Bounds from the relative motion of a pair: 6 bosons in a 2D trap at coupling 3

In the 2D continuum and in oscillator units, 6 bosons have H = Σ (pᵢ² + rᵢ²)/2 + Σ 3/rᵢⱼ, with 15 pairs. Bound the lowest energy E.

Final and intermediate bounds are rounded outwards (lower ones down, upper ones up), with their coefficients rounded in the safe direction. Gaps come from the printed bounds.

1. Hall and Post's identity. Σ pᵢ² = ((Σ pᵢ)² + Σ (pᵢ − pⱼ)²)/6, and the same holds for positions. So H is the centre of mass, at 1, plus 1/3 of a sum over pairs of h = −∇² + r²/4 + 9/r.

2. The pair. If φu > 0 and Q = r(h − ε)(φu)/φ ≥ 0, then h ≥ ε at that angular momentum, by Barta's inequality. The polynomial u is the series solution of Q = 0, cut off and rounded down.
ε = 5.5, φ = exp(−0.1r²): Q = −ru″ − (1 − 0.4r²)u′ + (9 − 5.1r + 0.21r³)u.
Then u = 1 + 9r gives Q ≥ 75.9r − 42.3r² + 0.21r³ + 1.89r⁴ ≥ r(r − 2.7)²(10.4 + 1.89r), term by term.
ε = 5.74, φ = exp(−0.165r²): Q = −ru″ − (1 − 0.66r²)u′ + (9 − 5.08r + 0.1411r³)u.
Then u = 1 + 9r + 18.9r² gives Q ≥ 0.32r + 130.3r² − 70.93r³ + 1.269r⁴ + 2.666r⁵ ≥ r²(r − 2.824)²(16.326 + 2.666r), term by term.
ε = 5.89, φ = exp(−0.205r²): Q = −ru″ − (1 − 0.82r²)u′ + (9 − 5.07r + 0.0819r³)u.
Then u = 1 + 9r + 18.9r² + 14.6r³ gives Q ≥ 0.33r + 0.45r² + 66.65r³ − 37.37r⁴ + 1.547r⁵ + 1.195r⁶ ≥ r³(r − 2.83)²(8.310 + 1.195r), term by term.
ε = 5.981, φ = exp(−0.235r²): Q = −ru″ − (1 − 0.94r²)u′ + (9 − 5.041r + 0.0291r³)u.
Then u = 1 + 9r + 18.98r² + 14.87r³ + 4.616r⁴ gives Q ≥ 0.039r + 0.081r² + 0.00732r³ + 8.7796r⁴ − 5.3608r⁵ + 0.43271r⁶ + 0.13432r⁷ ≥ r⁴(r − 2.73)²(1.166 + 0.13432r), term by term.
The first polynomial gives E ≥ 1 + 5·5.5 = 28.5, and the last E ≥ 1 + 5·5.981 ≥ 30.90.

3. A trial state. With all 6 in exp(−r²/2), the relative motion has the oscillator energy 5, half of it kinetic, and Σ⟨1/rᵢⱼ⟩ = 15·√(π/2) ≤ 18.800.

4. The upper bound. Stretching only the relative coordinates by t gives ⟨H⟩ ≤ 1 + 5/(2t²) + 5t²/2 + 56.4/t. At t = 2.3, E ≤ 39.22.

Result: 30.90 ≤ E ≤ 39.22. Relative to the trial energy's rise above the free level, 39.22 − 6 = 33.22, the gaps are 32.3% (first polynomial) and 25.0% (last polynomial). The pair's numerical solution, which guided each ε, would raise 30.90 to 31.04 (uncertified).

Second case. 6 bosons have H = Σ (pᵢ² + rᵢ²)/2 + Σ 5/rᵢⱼ, with 15 pairs.

1. Hall and Post's identity. Σ pᵢ² = ((Σ pᵢ)² + Σ (pᵢ − pⱼ)²)/6, and the same holds for positions. So H is the centre of mass, at 1, plus 1/3 of a sum over pairs of h = −∇² + r²/4 + 15/r.

2. The pair.
ε = 7.5, φ = exp(−0.075r²): Q = −ru″ − (1 − 0.3r²)u′ + (15 − 7.2r + 0.2275r³)u.
Then u = 1 + 15r gives Q ≥ 217.8r − 103.5r² + 0.2275r³ + 3.412r⁴ ≥ r(r − 3.16)²(21.79 + 3.412r), term by term.
ε = 7.7, φ = exp(−0.13r²): Q = −ru″ − (1 − 0.52r²)u′ + (15 − 7.18r + 0.1824r³)u.
Then u = 1 + 15r + 54.4r² gives Q ≥ 0.22r + 716.1r² − 333.9r³ + 2.736r⁴ + 9.922r⁵ ≥ r²(r − 3.259)²(67.407 + 9.922r), term by term.
ε = 7.97, φ = exp(−0.2r²): Q = −ru″ − (1 − 0.8r²)u′ + (15 − 7.17r + 0.09r³)u.
Then u = 1 + 15r + 54.4r² + 80.0r³ + 56.0r⁴ gives Q ≥ 0.23r + 0.45r² + 1.082r³ + 459.7r⁴ − 217.5r⁵ + 7.2r⁶ + 5.04r⁷ ≥ r⁴(r − 3.35)²(40.96 + 5.04r), term by term.
ε = 8.078, φ = exp(−0.24r²): Q = −ru″ − (1 − 0.96r²)u′ + (15 − 7.118r + 0.0196r³)u.
Then u = 1 + 15r + 54.4r² + 80.4r³ + 57.7r⁴ + 21.0r⁵ + 3.52r⁶ gives Q ≥ 0.282r + 0.03r² + 0.0484r³ + 0.0588r⁴ + 0.2056r⁵ + 5.697r⁶ − 3.650r⁷ + 0.4116r⁸ + 0.06899r⁹ ≥ r⁶(r − 2.66)²(0.7786 + 0.06899r), term by term.
The first polynomial gives E ≥ 1 + 5·7.5 = 38.5, and the last E ≥ 1 + 5·8.078 = 41.39.

3. A trial state. As in the last case.

4. The upper bound. Stretching only the relative coordinates by t gives ⟨H⟩ ≤ 1 + 5/(2t²) + 5t²/2 + 94/t. At t = 2.7, E ≤ 54.39.

Result: 41.39 ≤ E ≤ 54.39. Relative to the trial energy's rise above the free level, 54.39 − 6 = 48.39, the gaps are 32.8% (first polynomial) and 26.9% (last polynomial). The pair's numerical solution would raise 41.39 to 41.50 (uncertified).

Third case. 6 bosons have H = Σ (pᵢ² + rᵢ²)/2 + Σ 8/rᵢⱼ, with 15 pairs.

1. Hall and Post's identity. Σ pᵢ² = ((Σ pᵢ)² + Σ (pᵢ − pⱼ)²)/6, and the same holds for positions. So H is the centre of mass, at 1, plus 1/3 of a sum over pairs of h = −∇² + r²/4 + 24/r.

2. The pair.
ε = 10.0, φ = exp(−0.05r²): Q = −ru″ − (1 − 0.2r²)u′ + (24 − 9.8r + 0.24r³)u.
Then u = 1 + 24r gives Q ≥ 566r − 231r² + 0.24r³ + 5.76r⁴ ≥ r(r − 3.65)²(42.28 + 5.76r), term by term.
ε = 10.3, φ = exp(−0.11r²): Q = −ru″ − (1 − 0.44r²)u′ + (24 − 9.86r + 0.2016r³)u.
Then u = 1 + 24r + 140r² + 340r³ gives Q ≥ 6.14r + 73.9r² + 6900r³ − 2900r⁴ + 28.2r⁵ + 68.5r⁶ ≥ r³(r − 3.622)²(524.41 + 68.5r), term by term.
ε = 10.66, φ = exp(−0.205r²): Q = −ru″ − (1 − 0.82r²)u′ + (24 − 9.84r + 0.0819r³)u.
Then u = 1 + 24r + 141r² + 351r³ + 454r⁴ + 332r⁵ + 138r⁶ gives Q ≥ 2.16r + 8.52r² + 3.881r³ + 7.585r⁴ + 33.30r⁵ + 1435r⁶ − 641.8r⁷ + 27.19r⁸ + 11.30r⁹ ≥ r⁶(r − 3.623)²(109.06 + 11.30r), term by term.
The first polynomial gives E ≥ 1 + 5·10.0 = 51, and the last E ≥ 1 + 5·10.66 = 54.3.

3. A trial state. As in the last case.

4. The upper bound. Stretching only the relative coordinates by t gives ⟨H⟩ ≤ 1 + 5/(2t²) + 5t²/2 + 150.4/t. At t = 3.1, E ≤ 73.81.

Result: 54.3 ≤ E ≤ 73.81. Relative to the trial energy's rise above the free level, 73.81 − 6 = 67.81, the gaps are 33.6% (first polynomial) and 28.8% (last polynomial). The pair's numerical solution would raise 54.3 to 54.84 (uncertified).